Ising model on the stretched diamond lattice, with J₁, J₂ and Y

The infinite stretched diamond lattice has sites (0,0,0), (1,1,1), repeated with periods (2,2,0), (2,−2,0) and (2,0,2), with metric R² = x² + y² + 3z². Each site has a spin σ = ±1, and H = Σ J σᵢσⱼ + Σ Y σᵢσⱼσₖσₗ, counting each pair once, with couplings labelled by symmetry class. Y acts on every image of the tetrahedron (−1,1,−1), (0,0,0), (2,2,0), (1,1,1) (8 per site).

class | R² | example | pairs per site
1 | 5 | (0,0,0) to (1,1,1) | 2
2 | 8 | (0,0,0) to (2,2,0) | 2

Bound the ground-state energy per site, E₀, for (J₁, J₂, Y) = (3, 3, 1), (−5, 1, 1) and (3, 1, 1).

With spatial averages C = ⟨σᵢσⱼ⟩ and U = ⟨σᵢσⱼσₖσₗ⟩, the energy per site is E = 2J₁C₁ + 2J₂C₂ + 8YU. An inequality that holds in every state of a small cluster can be averaged over all the cluster's symmetry images. That makes it a linear constraint on these moments in any configuration, periodic or not. Below, a, b, c, … are the values on a cluster's sites, in order, and brackets give the classes of their pairs. Each step adds a constraint that the last optimum violates, and minimizes E again. The steps were picked from a wider search, with the final certificate known.

For (3, 3, 1), E = 6C₁ + 6C₂ + 8U. Term by term, E ≥ −20 at the moments (C₁, C₂, U) = (−1, −1, −1).
On the triangle a (0,0,0), b (2,2,0), c (1,1,1) [ac, bc in class 1; ab in 2], ⟨(a+b+c)²⟩ = 3 + 4C₁ + 2C₂ ≥ 1, as the sum is odd, so L₁ = 1 + 2C₁ + C₂ ≥ 0. It was −2 at the last optimum; now linear programming gives E ≥ −14 at (0, −1, −1).
On the 5-site cluster a (0,0,0), b (−1,−1,1), c (1,1,1), d (2,0,2), e (0,2,2), add these lines, whose means follow the arrows:
  de → C₂
  abcd + abce → 2U
Over 2⁵ states the least sum is −1, so L₂ = 1 + C₂ + 2U ≥ 0. It was −2; now E ≥ −8 at (−1, 1, −1).
On the tetrahedron a (−1,1,−1), b (0,0,0), c (2,2,0), d (1,1,1), add:
  ab + cd → 2C₁
  abcd → U
Over 2⁴ states the least sum is −1, so L₃ = 1 + 2C₁ + U ≥ 0. It was −2; now E ≥ −20/3 at (−1/3, −1/3, −1/3).
The certificate is E + 20/3 = (7/3)L₁ + (11/3)L₂ + (2/3)L₃, in which no term is negative. From above, a search of periodic cells suggests σ = +1 only where y ≡ 0 mod 3 (6-site cell). Per cell 8 of 12 and 8 of 12 pairs are antiparallel, which matches the optimum, so E₀ = −20/3.
Relative to the ordering energy (a uniformly random configuration’s energy minus this one’s), 20/3, the gap went 200%, 110%, 20%, 0, and dropping one constraint reopens it to 35% (L₁), 110% (L₂) or 20% (L₃). For general couplings the multipliers are (J₁ + 4J₂ − 8Y)/3 on L₁, (2J₂ + 8Y − J₁)/3 on L₂ and (2J₁ − 4J₂ + 8Y)/3 on L₃. Varying Y alone, the proof holds for 3/4 ≤ Y ≤ 15/8. Below 3/4 the structure is beaten by σ = −1 only where y ≡ 0, 1 mod 4 (4-site cell), with moments (0, −1, 0). Above 15/8 it is beaten by σ = −1 only where z ≡ 0, 3 mod 4 (4-site cell), with moments (0, 1, −1).

For (−5, 1, 1), E = −10C₁ + 2C₂ + 8U. With L₁ to L₃, E ≥ −16 at (1, 1, −1).
On the sites of L₃, add:
  −(ab + cd) → −2C₁
  abcd → U
Over 2⁴ states the least sum is −1, so L₄ = 1 − 2C₁ + U ≥ 0. It was −2; now E ≥ −7 at (1/2, −1, 0).
On the sites of L₁, (a+b−c)² ≥ 1 gives L₅ = 1 − 2C₁ + C₂ ≥ 0. It was −1; now E ≥ −20/3 at (1/3, −1/3, −1/3).
The certificate is E + 20/3 = (5/3)L₂ + (14/3)L₄ + (1/3)L₅. Take σ = −1 only where y ≡ 0, 1, 2 mod 6 (6-site cell). Per cell 4 of 12 and 8 of 12 pairs are antiparallel, which matches the optimum, so E₀ = −20/3.
Relative to the ordering energy, 20/3, the gap went 140%, 5.0%, 0, and dropping one constraint reopens it to 50% (L₂), 140% (L₄) or 5.0% (L₅). As C₁ = 1/3 + (1/6)L₂ − (1/3)L₄ − (1/6)L₅, any configuration within ε of E₀ has 1/3 − (1/2)ε ≤ C₁ ≤ 1/3 + (1/10)ε.

For (3, 1, 1), E = 6C₁ + 2C₂ + 8U. With L₁ to L₅, E ≥ −6 at (0, 1, −1).
The certificate is E + 6 = 2L₂ + 3L₃ + (1 + U). Take σ = −1 only where z ≡ 0, 3 mod 4 (4-site cell). Per cell 4 of 8 and 0 of 8 pairs are antiparallel, which matches the optimum, so E₀ = −6.
Relative to the ordering energy, 6, dropping one constraint reopens the gap to 67% (L₂) or 100% (L₃). For general couplings the multipliers are 2J₂ on L₂, J₁ on L₃ and 8Y − J₁ − 4J₂ on (1 + U). Varying J₂ alone, the proof holds for 0 ≤ J₂ ≤ 5/4. Above 5/4 the structure is beaten by σ = +1 only where y ≡ 0 mod 3 (6-site cell), with moments (−1/3, −1/3, −1/3).

The searches whose results were kept took 0.9 s.